Diffusion coefficient of an exclusion process whose hops depend on four neighbours

Each site of an infinite chain is empty (0) or holds a particle (1). Strings of adjacent sites change at these rates:
001001 ⇌ 000101: 1 both ways
001010 ⇌ 000110: 1 both ways
001011 ⇌ 000111: 5 both ways
011000 ⇌ 010100: 1 both ways
011001 ⇌ 010101: 5 both ways
011010 ⇌ 010110: 5 both ways
011011 ⇌ 010111: 5 both ways
101000 ⇌ 100100: 1 both ways
101001 ⇌ 100101: 5 both ways
101010 ⇌ 100110: 5 both ways
101011 ⇌ 100111: 5 both ways
111000 ⇌ 110100: 5 both ways
111001 ⇌ 110101: 5 both ways
111010 ⇌ 110110: 5 both ways
111011 ⇌ 110111: 3 both ways
In equilibrium the sites are independent, and 0, 1 have probabilities 1/4, 3/4. Particles are conserved, so there is no gap: if nothing else is conserved, hydrodynamics predicts that a wave of small wave number k relaxes at the rate Dk². Bound the Green–Kubo coefficient D.

Bounds are rounded outwards (lower ones down, upper ones up). Percentages come from the printed bounds, and the one after “at least” is rounded down.

The density is 3/4, and the particle number's variance per site is χ = 3/16. By the Varadhan–Spohn formula, Dχ is the infimum of ΣPc(d + δG)². The sum is over the forward moves, of probability P, rate c and particle displacement d, and δG is the change in any weighted count G of local patterns. G = 0 gives Dχ ≤ (9/4096) + (9/4096) + (27/4096)(5) + (9/4096) + (27/4096)(5) + (27/4096)(5) + (81/4096)(5) + (9/4096) + (27/4096)(5) + (27/4096)(5) + (81/4096)(5) + (27/4096)(5) + (81/4096)(5) + (81/4096)(5) + (243/4096)(3) = 3195/4096, so D ≤ 1065/256.

Upper bounds. Let N count a pattern, with * for any site. Scaling one count optimally removes b²/A, where b = ΣPc·d·δG and A = ΣPc·δG². For G = N(1**11) − N(11**1), the flux Pc, in units of 1/1048576, splits by (d, δG) as (1, −2): 2430, (1, −1): 125496, (1, 0): 594063, (1, 1): 95202, (1, 2): 729. The distinct gains from a pattern of up to 5 sites that contains no 0, alone or less its mirror image:
G | b | A | D ≤
N(1**11) | −0.01607 | 0.6666 | 4.159
N(1*111) | −405/32768 | 0.3498 | 4.158
N(1**11) − N(11**1) | −0.03214 | 0.2225 | 4.136
N(1*111) − N(111*1) | −405/16384 | 0.2833 | 4.149
Together, N(1**11) − N(11**1) and N(1*11) − N(11*1) have A = [[116667/524288,−513/8192], [−513/8192,621/2048]] and b = (−0.03214, 0). The weights −A⁻¹b = (0.153, 0.0317) remove b·A⁻¹b, and give D ≤ 4.134.

Lower bounds. Take other reversible rates a, of either sign, on the same moves, such that forward minus backward rates in a window equal h(window less its last site) − h(window less its first). Then ΣPa·δG = 0 for every G, and Cauchy–Schwarz gives Dχ ≥ (ΣPad)²/Σ(Pa²/c).
With each rule padded to 6 sites, take a = 4 for 001001→000101, 7 for 001010→000110, 6 for 001011→000111, 7 for 011000→010100, 11 for 011001→010101, 9 for 011010→010110, 8 for 011011→010111, 4 for 101000→100100, 8 for 101001→100101, 11 for 101010→100110, 10 for 101011→100111, 6 for 111000→110100, 10 for 111001→110101, 8 for 111010→110110, 7 for 111011→110111. Then h = 4[**1*1] + 7[**11*] − 5[**111] − 4[*1**1] − 3[*1*1*] + 5[*1*11] + 7[*11**] − 5[*111*] − 4[1**1*] + 4[1*1**] + 5[11*1*] − 5[111**], where brackets test a pattern. So Dχ ≥ (387/256)²/(4041/1280), and D ≥ 3.860.

Optimizing over all patterns, or all such rates, within a window:
sites | independent choices of a | D ≥ | D ≤ | seconds
2 | – | – | 4.161 | <0.01
3 | – | – | 4.161 | <0.01
4 | – | – | 4.161 | <0.01
5 | – | – | 4.134 | 0.01
6 | 3 | 3.862 | 4.083 | 0.04
7 | – | – | 4.079 | 0.2
8 | 8 | 3.958 | 4.077 | 0.6
10 | 27 | 4.005 | – | 1

So 4.005 ≤ D ≤ 4.077, a width of 1.8% of the upper bound. The uncorrelated estimate G = 0 is too high by at least 2.0%. With the same rates at other densities (a on 8 sites, G on 7):
density | bound from G = 0 | D ≥ | D ≤
1/4 | 1.723 | 1.539 | 1.618
1/2 | 3.563 | 3.194 | 3.405
9/10 | 3.673 | 3.634 | 3.659
27/28 | 3.271 | 3.265 | 3.269